A correlation in the Blume–Emery–Griffiths model on the star (3.12.12) lattice

The infinite star (3.12.12) lattice has sites A to F in each cell (x,y). The bonds are A–B, A–C, A–F(0,−1), B–C, B–E(−1,0), C–D, D–E, D–F, E–F and their translates, where a bare letter means cell 0. Each site has a spin σ = +1, 0 or −1. The Boltzmann weight has a factor 3^(σᵢσⱼ) · (1/2)^(σᵢ²σⱼ²) for each bond. Bound ⟨σᵢσⱼ⟩ on sites A and B, averaged over the lattice's symmetries, in any periodic Gibbs state.

Bounds are rounded outwards (lower ones down, upper ones up), and the gaps between them come from the printed numbers.

Averaging over lattice symmetries and reversing all spins keeps a state Gibbs. In a Gibbs state any finite set of free sites has Boltzmann probabilities given its boundary (the Dobrushin–Lanford–Ruelle equations), but the boundary's distribution is unknown. So any quantity's average lies between its least and greatest conditional mean, and terms that average to zero by symmetry may be added to it first. The tables give these conditional means, with one boundary state for each distinct row of means, and in each ⟨X⟩ is the wanted average.

Let site 0 = A be free, with the boundary 1 = B, 2 = C, 3 = F(0,−1). Take X = (σ₀σ₁ + σ₀σ₂)/2, Y = σ₀², V = (σ₁² + σ₂²)/2 and W = σ₁σ₂. By symmetry ⟨Y⟩ = ⟨V⟩ and ⟨X⟩ = ⟨W⟩.
boundary | odds +:0:− | X | Y | V | W | X + (3/10)(X − W) | X + (9/11)(Y − V) + (1/7)(X − W)
+++ | 729:216:1 | 364/473 | 365/473 | 1 | 1 | 0.700 | 0.54982
++0 | 81:36:1 | 40/59 | 41/59 | 1 | 1 | 0.581 | 0.382
++− | 9:24:1 | 4/17 | 5/17 | 1 | 1 | 0.006 | −0.451
+0+ | 81:36:1 | 20/59 | 41/59 | 1/2 | 0 | 0.441 | 0.547
+00 | 9:6:1 | 1/4 | 5/8 | 1/2 | 0 | 0.325 | 0.388
+0− | 1:4:1 | 0 | 1/3 | 1/2 | 0 | 0 | −0.136
+−+ | 9:24:1 | 0 | 5/17 | 1 | −1 | 0.300 | −0.435
+−0 | 1:4:1 | 0 | 1/3 | 1 | −1 | 0.300 | −0.403
00+ | 9:6:1 | 0 | 5/8 | 0 | 0 | 0 | 0.511
000 | 1:1:1 | 0 | 2/3 | 0 | 0 | 0 | 0.545
X + (3/10)(X − W) is least at +0−, 00+ and 000, so ⟨X⟩ ≥ 0. X + (9/11)(Y − V) + (1/7)(X − W) is greatest at +++, so ⟨X⟩ ≤ 0.5499.

Let sites 0 = F(0,−1) and 1 = A be free, with the boundary 2 = D(0,−1), 3 = E(0,−1), 4 = B, 5 = C. Take X = (σ₀σ₂ + σ₀σ₃ + σ₁σ₄ + σ₁σ₅)/4, Y = (σ₀² + σ₁²)/2, V = (σ₂² + σ₃² + σ₄² + σ₅²)/4 and W = (σ₂σ₃ + σ₄σ₅)/2. By symmetry ⟨Y⟩ = ⟨V⟩ and ⟨X⟩ = ⟨W⟩.
boundary | X | Y | V | W | X + (1/4)(Y − V) + (1/3)(X − W) | X + (3/4)(Y − V) + (1/4)(X − W)
++++ | 424/569 | 0.751142 | 1 | 1 | 0.598 | 0.49482
+++0 | 63/121 | 256/363 | 3/4 | 1/2 | 0.516 | 0.492
+++− | 0.3330 | 0.4946 | 1 | 0 | 0.318 | 0.037
++00 | 16/49 | 641/980 | 1/2 | 1/2 | 0.307 | 0.399
++0− | 0.3246 | 0.5153 | 3/4 | 1/2 | 0.207 | 0.105
++−− | 0.4654 | 0.5024 | 1 | 1 | 0.163 | −0.041
+0+0 | 14/47 | 31/47 | 1/2 | 0 | 0.437 | 0.492
+0+− | 17/139 | 64/139 | 3/4 | −1/2 | 0.257 | 0.061
+000 | 8/67 | 83/134 | 1/4 | 0 | 0.252 | 0.426
+00− | 46/295 | 151/295 | 1/2 | 0 | 0.211 | 0.204
+−+− | 0 | 17/53 | 1 | −1 | 0.164 | −0.259
+−00 | 0 | 25/52 | 1/2 | −1/2 | 0.162 | 0.111
0000 | 0 | 16/25 | 0 | 0 | 4/25 | 0.480
X + (1/4)(Y − V) + (1/3)(X − W) is least at 0000, so ⟨X⟩ ≥ 4/25. X + (3/4)(Y − V) + (1/4)(X − W) is greatest at ++++, so ⟨X⟩ ≤ 0.4949.

Let sites 0 = A, 1 = B and 2 = C be free, with the boundary 3 = F(0,−1), 4 = E(−1,0), 5 = D. Take X = (σ₀σ₁ + σ₀σ₂ + σ₁σ₂)/3, Y = (σ₀² + σ₁² + σ₂²)/3 and V = (σ₃² + σ₄² + σ₅²)/3. By symmetry ⟨Y⟩ = ⟨V⟩.
boundary | X | Y | V | X − (2/9)(Y − V) | X + (1/7)(Y − V)
+++ | 0.5266 | 483/671 | 1 | 0.589 | 0.4866
++0 | 0.441 | 0.674 | 2/3 | 0.439 | 0.442
++− | 0.203 | 0.531 | 1 | 0.307 | 0.136
+00 | 0.3706 | 67/105 | 1/3 | 0.303 | 0.414
+0− | 116/537 | 0.5452 | 2/3 | 0.2430 | 0.199
000 | 7/18 | 47/72 | 0 | 0.244 | 0.482
X − (2/9)(Y − V) is least at +0−, so ⟨X⟩ ≥ 0.2430. X + (1/7)(Y − V) is greatest at +++, so ⟨X⟩ ≤ 0.4866.

Using every such identity gives a linear program for the boundary states' probabilities. Each row below adds one set of free sites, which replaces any that it contains. Gaps are relative to |⟨σᵢσⱼ⟩|, which is 0.356 at the Monte Carlo estimate.
region added | unknowns | ⟨σᵢσⱼ⟩ ≥ | ⟨σᵢσⱼ⟩ ≤ | gap | time
each single site | 10 | 0.146 | 0.512 | 103% | <0.01 s
A, B | 10 | 0.229 | 0.486 | 72% | <0.01 s
F(0,−1), A | 27 | 0.239 | 0.486 | 69% | 0.01 s
A, B, C | 23 | 0.253 | 0.486 | 65% | 0.01 s
E(−1,0), A, B | 47 | 0.285 | 0.444 | 45% | 0.03 s
A, B, C, D | 25 | 0.304 | 0.444 | 39% | 0.01 s
D(−1,0), E(−1,0), A, B, C | 41 | 0.318 | 0.411 | 26% | 0.07 s
D(−1,0), E(−1,0), F(−1,0), A, B, C | 17 | 0.318 | 0.409 | 26% | 0.03 s
D(0,−1), E(0,−1), F(0,−1), A(1,−1), B(1,−1), C(1,−1), A | 122 | 0.329 | 0.392 | 18% | 4 s

In row 7, the range is [0.176, 0.492] from one region and its own symmetries alone, [0.296, 0.429] with identities between single sites and [0.318, 0.411] with those between pairs. With the weight 3^(σᵢσⱼ) changed to w^(σᵢσⱼ), row 7 gives [0.077, 0.079] at w = 3/2, [0.156, 0.165] at w = 2, [0.546, 0.841] at w = 5 and [0.694, 0.966] at w = 8.